The Ising ferromagnet in a field on a three-dimensional net with coordination 2, 3 and 4, from its Lee–Yang zeros

The infinite net has sites A to E in each cell (r₁,r₂,r₃). The bonds are A–A(1,0,0), A–B, A–D(0,0,−1), B–C, B–D, B–E(0,0,−1), C–E, D–E(0,−1,0) and their translates, where a bare letter means cell 0. Relative to all spins up, each bond of unlike spins has weight u = e^(−2βJ) = 1/2, and each down spin z = e^(−2βh) = 1/2. Bound p = lim (ln Z)/N per site.

Bounds are rounded outwards (lower ones down, upper ones up), and the table's gaps come from the printed numbers.

By Lee and Yang all zeros lie at z = e^(iθ), so p is the mean of g(x) = ½ ln(1/4 + (1/2)x) over x = 2 − 2cos θ in [0, 4], and g's derivatives alternate in sign. The cluster expansion p = Σ bₖzᵏ gives cₖ = ⟨cos kθ⟩ = −k bₖ, and then ⟨x⟩ = 2 − 2c₁, ⟨x²⟩ = 6 − 8c₁ + 2c₂, and so on.

A cell has one site of coordination 2, two sites of coordination 3 and two sites of coordination 4, eight bonds, no triangles and no four-rings. Expanding the density of down spins on Weitz's tree of self-avoiding walks gives, per cell of five sites:
5b₁ = u² + 2u³ + 2u⁴, so c₁ = −1/8
5b₂ = u³ + (3/2)u⁴ + 2u⁵ − u⁶ − 3u⁷ − 3u⁸, so c₂ = −59/640
5b₃ = u⁴ + 3u⁵ + (4/3)u⁶ − 3u⁷ − 8u⁸ − (25/3)u⁹ − u¹⁰ + 9u¹¹ + (23/3)u¹², so c₃ ≈ −0.06685
5b₄ = u⁵ + (17/2)u⁶ − u⁷ − (69/4)u⁸ − 10u⁹ − 12u¹⁰ − 8u¹¹ + (65/2)u¹² + 53u¹³ + (23/2)u¹⁴ − 35u¹⁵ − (49/2)u¹⁶, so c₄ ≈ −0.05390
5b₅ = 4u⁶ + 9u⁷ + 2u⁸ − 42u⁹ − (219/5)u¹⁰ + 25u¹¹ + u¹² + 19u¹³ + 204u¹⁴ + (752/5)u¹⁵ − 202u¹⁶ − 313u¹⁷ − 52u¹⁸ + 152u¹⁹ + (437/5)u²⁰, so c₅ ≈ −0.04234
5b₆ = 8u⁷ + (35/2)u⁸ − (41/3)u⁹ − (137/2)u¹⁰ − 92u¹¹ + 14u¹² + 123u¹³ + (85/2)u¹⁴ + (1082/3)u¹⁵ + 798u¹⁶ − 357u¹⁷ − (12029/6)u¹⁸ − 1053u¹⁹ + (2717/2)u²⁰ + 1715u²¹ + (349/2)u²² − 691u²³ − (665/2)u²⁴, so c₆ ≈ −0.03148
The next cₖ are about −0.0275, −0.0251, −0.0215, −0.0174, −0.0144, −0.0117, −0.00883, −0.00608.

For k = 0, 1, …, the moments mₖ = ⟨xᵏ⟩ begin 1, 9/4, 2181/320, 233241/10240, 6537153/81920, then about 287.398. The means of (4 − x)xᵏ begin 7/4, 699/320, 45927/10240, 926559/81920, then about 31.7991. These means, and the rules and series below, use the unrounded cₖ.

A Gauss, Radau or Lobatto rule replaces the spectrum by a few weighted nodes with the same moments up to order K, fixing none, one or both ends of x's range as nodes. The others are the roots of a polynomial that is orthogonal under the weight which vanishes at those ends. The rule integrates a Hermite interpolant of g, whose remainder has one sign, so rules with a node at 0 give lower bounds and the others upper bounds.
K = 1: Lobatto gives (7/16) g(0) + (9/16) g(4) ≈ −0.3033 + 0.2281, so p ≥ −0.076.
   Gauss gives g(9/4), so p ≤ 0.160.
K = 2: Radau gives (187/727) g(0) + (540/727) g(727/240) ≈ −0.1783 + 0.2109, so p ≥ 0.032.
   Radau gives (980/1541) g(699/560) + (561/1541) g(4) ≈ −0.043 + 0.148, so p ≤ 0.105.
K = 3: Lobatto gives 0.1715 g(0) + 0.5465 g(2.053) + 0.2820 g(4) ≈ −0.119 + 0.067 + 0.114, so p ≥ 0.062.
   Gauss, from the roots of 119680x² − 508060x + 327441, gives 0.4521 g(0.7924) + 0.5479 g(3.453) ≈ −0.099 + 0.187, so p ≤ 0.088.
K = 4: Radau, from the roots of x² − 5.0674x + 5.2267, gives 0.12258 g(0) + 0.42641 g(1.4415) + 0.45101 g(3.6259) ≈ −0.0850 − 0.0063 + 0.1633, so p ≥ 0.0720.
   Radau, from the roots of x² − 3.2484x + 1.4918, gives 0.3430 g(0.5536) + 0.4350 g(2.695) + 0.2220 g(4) ≈ −0.1099 + 0.1019 + 0.0900, so p ≤ 0.0820.

Gaps are relative to the last row's midpoint, p ≈ 0.0780, and some odd K are skipped.
K | p ≥ | p ≤ | gap/p
5 | 0.0756 | 0.0797 | 5.3%
6 | 0.0770 | 0.0788 | 2.3%
7 | 0.07761 | 0.07834 | 0.94%
8 | 0.07785 | 0.07818 | 0.42%
10 | 0.078010 | 0.078073 | 0.081%
12 | 0.078040 | 0.078053 | 0.017%
14 | 0.0780461 | 0.0780488 | 0.0035%
These rules and 14 exact moments took 12 s. Up to K = 1 the lower rules don't beat the trivial p ≥ 0. The cluster expansion begins 1/16 + 59/5120 + 1369/491520 + 8831/10485760 ≈ 0.07765. Over a range of z, until the bounds grow wide, K = 8 gives:
z | p ≥ | p ≤
1/10 | 0.012984 | 0.012985
1/4 | 0.034541 | 0.034542
1/2 | 0.07785 | 0.07818
3/4 | 0.1309 | 0.1404

The magnetization is M = ⟨(3/4)/(1/4 + (1/2)x)⟩. That function's derivatives have the opposite signs, so the K = 14 rules swap sides and give 0.801031 ≤ M ≤ 0.801108. Using only |cₖ| ≤ 1 beyond order 14 would leave a gap of 7.7×10⁻⁶ in p, 2.9 times the one in the row K = 14.